Four pairs in 8 uncorrelated levels, with a coupling of finite range in energy

A grain has 8 twofold levels at ε₁, …, ε₈ = 0, 0.9, 1.8, 2.4, 4.4, 6.4, 6.8, 7. With b_i† creating a pair in level i and n_i = b_i†b_i = 0 or 1, H = Σ 2ε_i n_i − Σ G_ij b_i†b_j, where G_ij = 1.6 for |i − j| ≤ 4 and 0 beyond. Bound the lowest energy E of 8 electrons that are all paired (70 states).

Bounds are rounded outwards (lower ones down, upper ones up). Gaps come from the printed numbers.

The best single filling of four levels gives E ≤ 10.2 − 6.4 = 3.8. Second-order perturbation theory lowers that by 1.6²/4 + 1.6²/5.2 + 1.6²/7 + 1.6²/8 + … (10 terms) ≈ 3.445, to 0.355, which the bounds below show to be over E. ⟨H⟩ is linear in the positive matrix P_ij = ⟨b_i†b_j⟩ of trace 4, and a single pair's energies are ≥ −5.81, 0.40, 2.26, 3.99, …, so E ≥ 4·(−5.81) = −23.24. Yang's cap of 4·5/8 = 5/2 on P's eigenvalues gives E ≥ (5/2)·(−5.81) + (3/2)·0.40 ≥ −13.93.

Projected BCS gives E ≤ −3.319 and diagonalization gives E ≤ −3.436, a gain of 7.236 on the single filling, and gaps are shares of that. Minimizing ⟨H⟩ under more and more conditions that every state obeys (⪰ 0 marks a Gram matrix) gives lower bounds:
(1) P ⪰ 0, ⟨n_i⟩ ≤ 1 and Σ⟨n_i⟩ = 4 (36 moments, 20 ms): E ≥ −22.943, gap 270%. This optimum has |P(1,2)| = 1.00, above √((1 − ⟨n₁⟩)(1 − ⟨n₂⟩)) = √((1 − 1.00)(1 − 1.00)), which (2) forbids.
(2) Holes, ⟨b_i b_j†⟩ ⪰ 0 (36 moments, 20 ms): E ≥ −11.952, gap 118%.
(3) Positive density matrices for all 28 sets of two levels (64 moments, 80 ms): E ≥ −11.952, no gain to these digits.
(4) ⟨n_i n_j⟩ ⪰ 0 and Σ_j ⟨n_i n_j⟩ = 4⟨n_i⟩ (64 moments, 80 ms): E ≥ −4.005, gap 7.9%. This optimum violates (5), with the eigenvalue −0.035 at k = 8.
(5) The 16 matrices ⟨m b_i†b_j + (1 − m) b_j b_i†⟩ ⪰ 0, with m = n_k or 1 − n_k and i, j ≠ k (64 moments, 0.1 s): E ≥ −3.979, gap 7.5%.
(6) Both halves of (5) separately, with Σ_(k≠i,j) ⟨n_k b_i†b_j⟩ = 3 P_ij for i ≠ j (232 moments, 0.2 s): E ≥ −3.910, gap 6.6%.
At (5), dropping (2) gives −4.099, (3) gives −9.744 and (4) gives −5.721.

Some of the moments at some of these optima (uncertified), beside the trial states':
optimum | (1) | (2) | (4) | (6) | projected BCS | diagonalization
⟨n₁⟩ | 1.00 | 0.58 | 0.87 | 0.87 | 0.90 | 0.89
⟨n₂⟩ | 1.00 | 0.50 | 0.79 | 0.80 | 0.81 | 0.81
⟨n₃⟩ | 0.78 | 0.50 | 0.72 | 0.72 | 0.71 | 0.72
⟨n₄⟩ | 0.65 | 0.50 | 0.67 | 0.66 | 0.64 | 0.65
⟨n₅⟩ | 0.33 | 0.50 | 0.38 | 0.39 | 0.42 | 0.42
⟨n₆⟩ | 0.13 | 0.50 | 0.23 | 0.23 | 0.23 | 0.23
⟨n₇⟩ | 0.07 | 0.50 | 0.19 | 0.19 | 0.17 | 0.17
⟨n₈⟩ | 0.03 | 0.42 | 0.14 | 0.14 | 0.12 | 0.12
P(4,1) | 0.81 | 0.46 | 0.15 | 0.16 | 0.17 | 0.17
P(4,3) | 0.71 | 0.50 | 0.19 | 0.20 | 0.26 | 0.25
P(4,5) | 0.47 | 0.50 | 0.26 | 0.26 | 0.30 | 0.29
P(4,6) | 0.29 | 0.50 | 0.28 | 0.28 | 0.25 | 0.25
P(4,8) | 0.15 | 0.46 | 0.30 | 0.28 | 0.19 | 0.21
P's top eigenvalue | 4.00 | 3.85 | 1.99 | 1.99 | 1.96 | 1.94

So E is −3.910 to −3.436, with the lower bound from step (6), whose own certificate isn't printed. Other sectors are bounded by separate runs of step (6) and of the trial states. With levels 4 and 5 blocked by single electrons (energy 2.4 + 4.4) and three pairs in the rest, the total is 6.356 to 6.369. Breaking that pair changes the energy by 9.792 to 10.279, against 2 without interaction. With levels 3 and 5 blocked by single electrons (energy 1.8 + 4.4) and three pairs in the rest, the total is 6.328 to 6.362. Breaking that pair changes the energy by 9.764 to 10.272, against 2.6 without interaction.